A moment bootstrap for the Hubbard model on the three-leg ladder at n = 1

Spin-½ electrons move on an infinite one-dimensional lattice with sites A, B and C in each cell. Each cell's bonds, with the far end's cell offset in brackets, are of three types:
  α (legs): A–A(1), C–C(1), with t = 1
  β (legs): B–B(1), with t = 1
  γ (rungs): A–B, B–C, with t = 0.5
Coordination numbers are 3 for A and C, and 4 for B.

  H = −Σ_bonds t T_ij + Σ_sites (U/2) q_i²,

with T_ij = Σ_σ (c†_iσ c_jσ + h.c.) and q_i = n_i − 1. Here U = 16. There is n = 1 electron per site, and e is the ground-state energy per site. Which families of operators raise the lower bound on e most?

Bounds on e are rounded outwards (lower ones down, upper ones up). Gaps and percentages come from the rounded bounds.

For any operators O_a, the matrix ⟨O_a† O_b⟩ is positive semidefinite. The expectation values (moments) of a ground state averaged over the symmetries of H, particle–hole included, obey this. So the least energy of all symmetric moments that do, and that have the given density, is a lower bound, which a sum of squares certifies. Sites are named by position, so B1 is site B of cell 1. The equations of motion
  [c↑(A1), H] = −[c↑(A0) + c↑(A2)] + 16(n↓(A1) − ½) c↑(A1) − 0.5 c↑(B1),
  [c↑(B1), H] = −[c↑(B0) + c↑(B2)] − 0.5 [c↑(A1) + c↑(C1)] + 16(n↓(B1) − ½) c↑(B1)
suggest which O to try.

Positive density matrices on single bonds, kept throughout, give e ≥ −0.80741. At that optimum the amplitudes g = ⟨c†_i↑ c_j↑⟩ around site B have Σg² = 4 × 0.2774² ≈ 0.308, above Pauli's limit ⟨n↑⟩(1 − ⟨n↑⟩) = 0.500 × 0.500 ≈ 0.250. Operators are taken from windows: those of radius 0 to 3, counted in bonds, around the site B0 hold 1, 5, 11 and 17 sites. Taking as O every c_i and c†_i in the largest window gives −0.76762. That optimum has Σg² = 4 × 0.222² ≈ 0.197. The site is empty, spin up, spin down or doubly occupied with probabilities 0.026, 0.474, 0.474 and 0.026, for which Cauchy–Schwarz allows 0.474(√0.026 + √0.026)² ≈ 0.049, so no state has these moments. Adding b_iσ = (2n_i,−σ − 1)c_iσ gives −0.27460. With windows of radius 0, 1, 2 and 3 this bound is −0.80741, −0.47214, −0.27662 and −0.27460.

Upper bounds come from trial states. Uncorrelated sites, filled at random so as to minimize just the on-site terms, have energy 0. A Hartree–Fock state in a doubled cell (local spins up to 0.49, hardly any net spin) gives e ≤ −0.14470. Matrix-product states of bond dimension 16, 40 and 100 give e ≤ −0.16160, −0.17605 and −0.18281. A gap is the distance from a lower bound to −0.18281, relative to the energy 0.18281 gained over the uncorrelated sites.

Each round now tries every remaining family and keeps the best. One-site operators fill the window of radius 3, and the others that of radius 2, which has 14 bonds. Here a pair i, j is a bond; a triple i, j, k is any three connected sites; l is two bonds from i; S is the spin. Adjoints and all spin components are included. The 4-site ρ is the density matrix of the sites A0 B0 A1 B1. A ground state also has ⟨[H, O]⟩ = 0, which is tried for number-conserving O of low degree whose equation needs no new moments. Trials above a size limit were skipped. Each entry is the rise of the rounded lower bound, in percent of the distance 0.09179 from −0.27460 to the upper bound, and 0 stands for anything under 0.05.
family | new moments at first | round 1 | round 2 | round 3 | round 4 | round 5 | round 6
{n_i, n_i², S_i, c†_i c_j} | 159 | 0 | 0 | 0 | 0 | 0.1 | kept
{c_i c_i, c_i c_j} | 60 | 0 | 0 | 0 | 0 | 0 | 0
q_i c_j | 91 | 13.4 | 0.3 | 0.2 | 0.1 | 0.1 | 0.1
S_i c_j | 117 | 65.1 | kept | kept | kept | kept | kept
c†_i c_j c_j | 89 | 1.4 | 0.2 | 0.2 | 0.2 | kept | kept
S_i S_j | 54 | 0 | 0 | 0 | 0 | 0 | 1.2
S_i b_j | 117 | 64.4 | 12.2 | kept | kept | kept | kept
c†_i c_j c_k | 1157 | 4.3 | not tried | not tried | not tried | not tried | not tried
c_i c_j c_k | 217 | 0 | 0 | 0 | 0 | 0 | 0
c_i c_l | 90 | 0 | 0 | 0 | 0 | 0 | 0
S_i c_l | 193 | 9.7 | 7.2 | 4.8 | kept | kept | kept
4-site ρ | 260 | 0 | 2.4 | 2.3 | 0.1 | 0.1 | 0.1
⟨[H, O]⟩ = 0 | 0 | 0 | 0 | 0 | 0 | 0 | 0.1
Once S_i c_j is in, the gain from 4-site ρ grows from 0% to 2.4%. Once {n_i, n_i², S_i, c†_i c_j} is in, the gain from S_i S_j grows from 0% to 1.2%. Most of what S_i b_j offered in round 1 is also supplied by S_i c_j. Most of what q_i c_j offered in round 1 is also supplied by S_i c_j.

In the ladder each row adds to those above it. The last columns are some uncertified means at one optimum. Sums and limits use their unrounded values.
added | moments | largest matrix | seconds for this solve alone | lower bound | gap | q_i² on A and C | T_ij on α | T_ij on β | T_ij on γ | S_i·S_j on γ | Σg² | its Cauchy–Schwarz limit
bonds only | 20 | 4 | <0.1 | −0.80741 | 342% | 0.084 | 1.110 | 1.110 | 1.110 | −0.687 | 0.308 | 0.077
c_i | 27 | 17 | <0.1 | −0.76762 | 320% | 0.052 | 0.887 | 0.887 | 0.887 | −0.711 | 0.197 | 0.049
b_i | 48 | 34 | <0.1 | −0.27460 | 50% | 0.030 | 0.452 | 0.444 | 0.210 | −0.374 | 0.030 | 0.031
S_i c_j | 165 | 62 | <0.1 | −0.21481 | 18% | 0.027 | 0.391 | 0.381 | 0.127 | −0.201 | 0.020 | 0.027
S_i b_j | 362 | 90 | 0.3 | −0.20363 | 11% | 0.025 | 0.367 | 0.355 | 0.121 | −0.238 | 0.018 | 0.025
S_i c_l | 773 | 130 | 1 | −0.19918 | 9.0% | 0.024 | 0.367 | 0.351 | 0.102 | −0.151 | 0.017 | 0.024
c†_i c_j c_j | 1021 | 158 | 2 | −0.19903 | 8.9% | 0.024 | 0.366 | 0.350 | 0.102 | −0.151 | 0.017 | 0.024
{n_i, n_i², S_i, c†_i c_j} | 1148 | 158 | 2 | −0.19892 | 8.8% | 0.024 | 0.365 | 0.350 | 0.102 | −0.151 | 0.017 | 0.024
S_i S_j | 1232 | 158 | 3 | −0.19785 | 8.2% | 0.024 | 0.364 | 0.346 | 0.104 | −0.156 | 0.016 | 0.024
A spin with four neighbours has Σ_j S_i·S_j ≥ −1.5. In the row 'b_i', site B holds a spin with probability 0.968, which allows −1.452, yet the sum is −1.864. The later rows respect this to 0.01 at that site.

From the bound −0.19785 after round 6, leaving out c_i costs 0.02048; b_i costs 0.01398; S_i b_j costs 0.00954; S_i c_j costs 0.00842; S_i c_l costs 0.00172; {n_i, n_i², S_i, c†_i c_j} costs 0.00118; S_i S_j costs 0.00107; c†_i c_j c_j costs 0.00030.

The gap 0.01504 of the best bound splits among the terms of H by the difference of their uncertified means:
term | coefficient per site | mean in the bound | in the best trial state | part of the gap
q_i² on A and C | 16/3 | 0.02422 | 0.02160 | −0.0140
q_i² on B | 8/3 | 0.02461 | 0.02276 | −0.0049
T_ij on α bonds | −2/3 | 0.36416 | 0.32695 | 0.0248
T_ij on β bonds | −1/3 | 0.34579 | 0.32152 | 0.0081
T_ij on γ bonds | −1/3 | 0.10379 | 0.10077 | 0.0010

Result: −0.19785 ≤ e ≤ −0.18281, a gap of 8.2%. The best mean-field energy found, −0.14470, is too high by 0.03811 to 0.05315.